Choosing moments to bound the energy of the cation of [6]radialene in the extended Hubbard model

The neutral parent is C₁₂H₁₂, with the SMILES C=C1C(=C)C(=C)C(=C)C(=C)C1=C. Its 12 carbons, numbered in that order, have one π orbital each, and the 12 bonds are 1–2–3–4, 5–6, 7–8, 9–10, 11–12, 2–11, 3–5, 5–7, 7–9 and 9–11. The Hamiltonian is H = −t Σ hᵢⱼ + U Σ nᵢ↑nᵢ↓ + V Σ (nᵢ − 1)(nⱼ − 1), where hᵢⱼ = Σσ (c†ᵢσ cⱼσ + h.c.) hops along a bond. Here t = 1, U = 8 and V = 1.5 on the bonds, so energies are in units of t.

E₀ is the lowest energy of this finite lattice model with 11 π electrons. Which of 11 families of constraints raise a lower bound on it most cheaply?

Bounds are rounded outwards (lower ones down, upper ones up), and in the table of candidates, shares between 1.5% and 2% are rounded down. Unless stated otherwise, gaps and percentages come from the printed numbers.

The Hückel levels are ±2.414, ±1.618 (twice), ±0.618 (twice) and ±0.414, so 11 free electrons leave an open shell, with one in the orbital at −0.414, at a total of −14.19. With the interaction, the best determinant found gives E₀ ≤ −4.6644, and a Lanczos vector of spin 1/2 over 731,808 determinants gives E₀ ≤ −6.1018. Their difference, 1.4374, serves as the correlation energy.

A ground state chosen with total Sᶻ = ½ makes the matrix ⟨A†B⟩ positive semidefinite for A, B in any list of operators, and has ⟨A†(Σnᵢ − 11)⟩ = ⟨A†(Sᶻ − ½)⟩ = 0, so the least ⟨H⟩ under these conditions is a lower bound. The first list has 1, cᵢσ, nᵢ, nᵢ↑nᵢ↓, cᵢ↑cᵢ↓, the spins Sᵢ and their adjoints. Averaging over the 12 permutations of the atoms that preserve H leaves 118 unknown moments, and the bound is −15.4794. No state has the optimal moments found. They make atom 2 empty, single and double with probabilities p₀ = 0.116, p₁ = 0.884 and p₂ = 0.000, for which Cauchy–Schwarz limits √(⟨h₁₂⟩² + ⟨h₂₃⟩² + ⟨h₂,₁₁⟩²) to √(8p₁)(√p₀ + √p₂) = 0.91, yet they have √(1.552² + 0.798² + 0.798²) = 1.92.

At atom 2 the equations of motion are
  [c₂↑, H] = −c₁↑ − c₃↑ − c₁₁↑ + 8n₂↓c₂↑ + φc₂↑,
  [n₂↓c₂↑, H] = 8n₂↓c₂↑ + φn₂↓c₂↑ − (n₂↓c₁↑ − S⁻₂c₁↓ + c†₁↓c₂↑c₂↓) − (n₂↓c₃↑ − S⁻₂c₃↓ + c†₃↓c₂↑c₂↓) − (n₂↓c₁₁↑ − S⁻₂c₁₁↓ + c†₁₁↓c₂↑c₂↓),
where φ = 1.5(n₁ − 1) + 1.5(n₃ − 1) + 1.5(n₁₁ − 1) is the potential of the other atoms.
They suggest some of these 11 candidates, each taken together with adjoints, spin-rotated images and i ↔ j:
- Hubbard operators: nᵢ↓cᵢ↑ on the 12 atoms
- spin-flip hops: c†ᵢ↑cⱼ↓ on the 12 bonds
- triplet pairs: cᵢ↑cⱼ↑ on the 12 bonds
- spin-dressed electrons: Sᶻᵢcⱼ↑ + S⁻ᵢcⱼ↓ on the 12 bonds
- charge-dressed electrons: nᵢcⱼ↑ on the 12 bonds
- assisted hops: Σσ (nᵢ,−σ − ½)c†ᵢσ cⱼσ on the 12 bonds
- distant spin dressings: Sᶻᵢcₖ↑ + S⁻ᵢcₖ↓ on the 18 pairs i, k two bonds apart
- distant charge dressings: nᵢcₖ↑ on the 18 pairs i, k two bonds apart
- two-site density matrices: ρ ⪰ 0 on the 12 bonds
- three-site density matrices: ρ ⪰ 0 on the 18 connected triples
- stationarity conditions: ⟨[H, A†B]⟩ = 0, true of any eigenstate, for A and B of the form cᵢ↑ or nᵢ↓cᵢ↑

Each round tries every candidate left. The table gives the share of the remaining gap that it closes, and in brackets the moments that it adds. Of those that close at least 2% and a third of the round's largest share, the best per added moment is kept. A row ends when its family is kept. We stop after six rounds. Figures for sets whose bounds aren't printed use unrounded values.

candidate | round 1 | round 2 | round 3 | round 4 | round 5 | round 6
Hubbard operators | 57% (48) | 56% (38)
spin-flip hops | 3% (106) | 10% (100) | 0.3% (100) | 0.2% (97) | 1% (87) | 0% (76)
triplet pairs | 0% (41) | 0.4% (38) | 0% (38) | 0% (38) | 0% (34) | 0% (29)
spin-dressed electrons | <0.1% (114) | 30% (104) | 27% (148) | 31% (221)
charge-dressed electrons | 49% (110) | 21% (100) | 32% (144)
assisted hops | 43% (139) | 28% (129) | 12% (127) | 1% (121) | 8% (113) | 1% (92)
distant spin dressings | 0% (193) | 6% (193) | 7% (239) | 14% (361) | 18% (473) | 8% (458)
distant charge dressings | 5% (187) | 1% (187) | 11% (229) | 7% (320) | 9% (423) | 3% (414)
two-site density matrices | 44% (10)
three-site density matrices | 72% (281) | 49% (271) | 31% (261) | 23% (225) | 35% (180)
stationarity conditions | 0% (44) | 0% (44) | 0% (44) | 1.6% (34) | 6% (33) | 8% (26)

round | added | moments | largest block | seconds for the kept set | E₀ ≥ | gap/correlation energy
1 | two-site density matrices | 128 | 12 | 0.06 | −11.3671 | 366%
2 | Hubbard operators | 166 | 12 | 0.07 | −8.4109 | 161%
3 | charge-dressed electrons | 310 | 15 | 0.1 | −7.6648 | 109%
4 | spin-dressed electrons | 531 | 22 | 0.4 | −7.1880 | 76%
5 | three-site density matrices | 711 | 22 | 0.7 | −6.8069 | 49%
6 | stationarity conditions | 737 | 22 | 0.8 | −6.7496 | 45%

The spin-dressed electrons work together with the two-site density matrices: they raise the bound by 0.001 in round 1, but by 1.569 in round 2. Once the two-site density matrices are in, the gain from charge-dressed electrons falls from 4.569 to 1.088. Leaving one family out of the final set multiplies its gap by 1.00 (two-site density matrices), 1.98 (Hubbard operators), 1.50 (charge-dressed electrons), 1.70 (spin-dressed electrons), 1.58 (three-site density matrices) and 1.09 (stationarity conditions).

Here are some uncertified moments of the optima found, beside the symmetry-averaged trial state's. Some spin correlations are left out.

moment | round 1 | round 2 | round 6 | trial state
⟨n₁⟩ | 0.873 | 0.895 | 0.953 | 0.937
⟨n₂⟩ | 0.961 | 0.939 | 0.880 | 0.896
⟨n₁↑n₁↓⟩ | 0.013 | 0.024 | 0.020 | 0.023
⟨n₂↑n₂↓⟩ | 0.046 | 0.100 | 0.058 | 0.059
⟨h₁₂⟩ | 0.977 | 1.040 | 0.846 | 0.912
⟨h₂₃⟩ | 1.160 | 0.868 | 0.738 | 0.620
⟨S₁·S₂⟩ | – | – | −0.409 | −0.437
⟨S₂·S₃⟩ | – | – | −0.155 | −0.129

With the multipliers checked in interval arithmetic, the families kept give −6.7496 ≤ E₀ ≤ −6.1018. For other values of V, here is the bracket with the first list and Hubbard operators, and the share of it that one more family closes.

V | 0 | 1 | 2 | 4 | 8
E₀ ≤ | −5.424 | −5.840 | −6.414 | −9.042 | −49.103
E₀ ≥ | −7.258 | −9.037 | −11.386 | −20.580 | −55.270
spin-flip hops | 0% | <0.1% | <0.1% | 1% | 4%
triplet pairs | 0% | 0% | 0% | 0% | 1%
spin-dressed electrons | 47% | 25% | 14% | 7% | 3%
charge-dressed electrons | 15% | 44% | 58% | 57% | 87%
assisted hops | 15% | 26% | 17% | 13% | 6%
distant spin dressings | 30% | 16% | 9% | 1% | 0.1%
distant charge dressings | 4% | 30% | 42% | 50% | 53%
two-site density matrices | 24% | 45% | 37% | 29% | 55%
three-site density matrices | 40% | 58% | 59% | 55% | 87%
stationarity conditions | 0.4% | 0% | 0% | 0% | 0%